Casimir inequalities for the spin-3/2 Heisenberg distorted diamond chain

Each cell n ∈ ℤ has spins aₙ, bₙ and cₙ of length 3/2 (ħ = 1), and

H = Σₙ [−aₙ·bₙ − cₙ·aₙ₊₁ + bₙ·cₙ + 2 (aₙ·cₙ + bₙ·aₙ₊₁)].

Bound the ground-state energy per cell, e, in exact rationals by adding angular momenta.

Bounds and percentage ranges are rounded outwards (lower ends down, upper ends up). The gap and percentages come from the printed bounds.

Averaged over n, let x = ⟨aₙ·bₙ + cₙ·aₙ₊₁⟩/2, y = ⟨bₙ·cₙ⟩ and z = ⟨aₙ·cₙ + bₙ·aₙ₊₁⟩/2, so that e = −2x + y + 4z. A block here is two groups of spins, with one coupling inside each and one between them. The pairs in a group of total length A add up to [A(A + 1) − Σs(s + 1)]/2, and groups of lengths A ≥ B have a scalar product in [−B(A + 1), AB]. A block's lowest level, averaged over its images under the lattice's symmetries, is a linear inequality on the means, and a linear program combines these.

Single bonds give x ≤ 9/4, y ≥ −15/4 and z ≥ −15/4, so e ≥ −9/2 − 15/4 − 15 = −93/4 = −23.25.

Blocks of three spins:
- c₁·(a₁ + b₁) ≥ −3/2×(3 + 1), so y + z ≥ −6 (the last optimum had −15/2).
- a₂·(b₁ + c₂) ≥ −3/2×(3 + 1), so z ≥ −3 (was −15/4).
Then e = −2x + (y + z) + 3z ≥ −9/2 − 6 − 9 = −39/2 = −19.5. An optimal point is x = 9/4, y = −3, z = −3. Such blocks of four, five or six gain nothing in x, y and z alone.

All two-group blocks of up to six among seven consecutive spins (ordered a₁, b₁, c₁, a₂, …), with 12 unknowns, stay at −39/2.

From above, take products of blocks in which two groups at full length are coupled to their least total spin. The projection theorem gives the moments, and a bond between blocks has their product. Periods of 1, 2 and 3 cells were searched.
- Single spins, repeated every two cells: point a₁, b₁, c₂ up and c₁, a₂, b₂ down. Then x = 9/4, y = −9/4 and z = −9/4, so e ≤ −63/4 = −15.75.
- Pairs: nothing lower was found.
- Up to five spins: nothing lower was found.

Numerically, locally translation-invariant density matrices on 6 spins certify e ≥ −18.737 (0.5 s for the best cluster tried), and a matrix-product state of bond dimension 32 certifies e ≤ −18.124 (1 s). The gap between the rational bounds −39/2 and −63/4 is 3.75, about 21% of |e| ≈ 18.124. By the numerical bounds, the rational lower bound's own error is 20 to 37% of that gap.

The matrix-product state has x = 2.0482, y = −2.7221 and z = −2.8266 (uncertified). Its excess over −39/2, which includes its own error, is the sum of each inequality's slack times its multiplier:

inequality | slack | multiplier | product
x ≤ 9/4 | 0.2018 | 2 | 0.4036
y + z ≥ −6 | 0.4513 | 1 | 0.4513
z ≥ −3 | 0.1734 | 3 | 0.5202

These products, from the rounded means, add up to 1.3751.

With coupling J on the z bonds, e = −2x + y + 2Jz. The inequalities above give:

J | optimal x, y, z | e ≥
0 to 1/2 | 9/4, −15/4, −9/4 | −33/4 − (9/2)J
1/2 to 4 | 9/4, −3, −3 | −15/2 − 6J